The lowest band of a hard-walled channel in a uniform magnetic field

H = −∂²/∂x² + (−i∂/∂y − A(x))² acts in the continuum strip, with ψ = 0 at x = 0 and ψ = 0 at x = 1.5. The field B = A′ is 1 for 0 < x < 1.5, and A(0) = 0. Enclose E, the bottom of the spectrum.

Bounds are rounded outwards (lower ones down, upper ones up), and the parabolas' minima are rounded down. Gaps come from the printed numbers.

Here A = x. For ψ = e^(iky)f(x), the potential for f is (A − k)², with lowest level E(k). The commutator of the two velocities gives H ≥ B ≥ 1. Keeping some kinetic energy, H ≥ −0.99∂²/∂x² + 0.1B, a potential with steps 0.1 whose spectrum starts above 4.442.

From above, take f = 3x − 2x² on 0 < x < 1.5.
x | ∫f² | ∫f′² | ∫Af² | ∫A²f²
0 to 1.5 | 81/80 | 9/2 | 243/320 | 729/1120
The best k is ⟨A⟩ ≈ 0.7500, with energy 4.4444 + 0.6429 − 0.5625, so E ≤ 4.525.

A ranges from 0 to 1.5, and beyond those k the potential only rises. In between, E(k) − k² is a minimum of functions linear in k, so it's concave and lies above its chords. Fine step potentials bound E(k) at each node:
k | E(k) ≥ | parabola below E back to the last node (rounded) | its minimum
0 | 5.009 | – | –
0.8 | 4.462 | k² − 1.4838k + 5.0090 | 4.458 at 0.74
1.5 | 5.009 | k² − 1.5186k + 5.0369 | 4.462 at 0.8
The weakest stretch, 0 to 0.8, gives E ≥ 4.458.

Finite elements at k = 0.75 give E ≤ 4.459811. Adding nodes where the bound is weakest, with each E(k) bounded to five places:
nodes | weakest k | lower | gap/max abs(B) | seconds
2 | 0.75 | 4.447 | 0.013 | 0.03
4 | 0.75 | 4.45960 | 2.1e-4 | 0.05
5 | 0.75 | 4.459767 | 4.4e-5 | 0.05
With 5 nodes, the parabolas stay above the unrounded upper bound outside [0.6, 0.8], so any minimizing k lies there.

At k = 0.75, ⟨x⟩ ≈ 0.75, ⟨(A − k)²⟩ ≈ 0.0731 and E″ ≈ 2.0 (uncertified).